Young-diagram inequalities for an SU(3) strip with four sites, one triangle, one pentagon and one pendant site per cell

For each n ∈ ℤ, the sites aₙ, bₙ, cₙ and dₙ have three states (colours), P swaps two sites, and

H = Σₙ [2 [P(aₙ, bₙ) + P(bₙ, bₙ₊₁) + P(dₙ, dₙ₊₁)] + P(aₙ, dₙ) + P(dₙ, aₙ₊₁) + P(bₙ, cₙ)].

Bound the ground-state energy per cell, e, in exact rationals.

Bounds are rounded outwards (lower ones down, upper ones up), but values after ≈ are rounded to the nearest. The gap and percentages come from the printed bounds.

Averaged over n, let x = ⟨P(aₙ, bₙ)⟩, y = ⟨P(aₙ, dₙ) + P(dₙ, aₙ₊₁)⟩/2, z = ⟨P(bₙ, cₙ)⟩, u = ⟨P(bₙ, bₙ₊₁)⟩ and v = ⟨P(dₙ, dₙ₊₁)⟩, so that e = 2x + 2y + z + 2u + 2v. A block here is two groups of sites, with one coupling inside each and one between them. The sum P(A) of all swaps in a group equals Σ(column − row) over the boxes of its Young diagram, which has at most three rows and is written by row lengths. The swaps across are P(A; B) = P(A ∪ B) − P(A) − P(B), and α⊗β → γ gives the diagrams of A, B and A ∪ B. A block's lowest level, averaged over its images under the lattice's symmetries, is a linear inequality on the means, and a linear program combines these.

Single bonds give x ≥ −1, y ≥ −1, z ≥ −1, u ≥ −1 and v ≥ −1, so e ≥ −2 − 2 − 1 − 2 − 2 = −9. Such blocks of three gain nothing in x, y, z, u and v alone.

Blocks of four sites:
- P(d₁, b₂, d₂; a₂) is least for [21]⊗[1] → [211], at −2 − 0 = −2, so x + 2y ≥ −2 (the last optimum had −3).
- P(a₁, c₁, b₂; b₁) is least for [21]⊗[1] → [211], at −2 − 0 = −2, so x + z + u ≥ −2 (was −3).
- P(b₁, a₂, b₃; b₂) is least for [21]⊗[1] → [211], at −2 − 0 = −2, so x + 2u ≥ −2 (was −3).
- P(d₁, a₂, d₃; d₂) is least for [21]⊗[1] → [211], at −2 − 0 = −2, so y + 2v ≥ −2 (was −3).
Then e = (1/2)(x + 2y) + (x + z + u) + (1/2)(x + 2u) + (y + 2v) ≥ −1 − 2 − 1 − 2 = −6. An optimal point is x = −2/3, y = −2/3, z = −2/3, u = −2/3, v = −2/3.

Blocks of five sites:
- P(b₁, a₂, c₂, b₃; b₂) is least for [22]⊗[1] → [221], at −2 − 0 = −2, tied with [31]⊗[1] → [311], so x + z + 2u ≥ −2 (was −8/3).
- P(d₁, a₂, a₃, d₃; d₂) is least for [22]⊗[1] → [221], at −2 − 0 = −2, tied with [31]⊗[1] → [311], so y + v ≥ −1 (was −4/3).
Then e = x + (x + z + 2u) + 2(y + v) ≥ −1 − 2 − 2 = −5. An optimal point is x = −1, y = −1/2, z = −1, u = 0, v = −1/2. Such blocks of six gain nothing in x, y, z, u and v alone.

All two-group blocks of up to six among nine consecutive sites (ordered a₁, b₁, c₁, d₁, a₂, …), with 23 unknowns, stay at −5.

From above, take products of antisymmetrized blocks. A swap is −1 inside one, and between blocks its mean is the chance of equal colours. Periods of 1, 2 and 3 cells were searched.
- Single sites, repeated every two cells: give colour 1 to a₁, c₁, a₂, c₂, colour 2 to b₁, d₁ and colour 3 to b₂, d₂. Then x = 0, y = 0, z = 0, u = 0 and v = 0, so e ≤ 0.
- Pairs, repeated every three cells: antisymmetrize a₁b₁ in colours {1, 2}, a₂b₂ in colours {1, 3}, d₂d₃ in colours {1, 2} and a₃b₃ in colours {2, 3}; give colour 1 to c₃, colour 2 to c₂ and colour 3 to c₁, d₁. Then x = −1, y = (2×1/2 + 3×1/4 + 0)/6 = 7/24, z = 0, u = 1/4 and v = (2×0 − 1)/3 = −1/3, so e ≤ −19/12 ≈ −1.5833.
- Up to three sites, repeated every three cells: antisymmetrize a₁b₁c₁ in a singlet, d₁d₂d₃ in a singlet, a₂b₂c₂ in a singlet and a₃b₃c₃ in a singlet. Then x = −1, y = 1/3, z = −1, u = 1/3 and v = (−2×1 + 1/3)/3 = −5/9, so e ≤ −25/9 ≈ −2.7778.

Numerically, weighted clusters of 9 sites certify e ≥ −4.980 (0.5 s for the best cluster tried), and a matrix-product state of bond dimension 32 certifies e ≤ −3.746 (5 s). The gap between the rational bounds −5 and −25/9 is 2.22, about 33% of the best upper bound's depth below the infinite-temperature energy of 3.

The matrix-product state has x = −0.673, y = −0.339, z = −0.376, u = −0.248 and v = −0.425 (uncertified).

With coupling J on the x, u and v bonds, e = Jx + 2y + z + Ju + Jv. Other blocks then matter too:
- 2P(d₁, d₂; a₂) − P(d₁, d₂) is least for [11]⊗[1] → [111], at 2(−3 + 1) − (−1) = −3, tied with [2]⊗[1] → [21], so 4y − v ≥ −3.

J | optimal x, y, z, u, v | e ≥
0 to 1 | −2/5, −4/5, −1, −3/10, −1/5 | −13/5 − (9/10)J
1 to 2 | −1, −1/2, −1, 0, −1/2 | −2 − (3/2)J
2 to 4 | −1, 0, 0, −1/2, −1 | −(5/2)J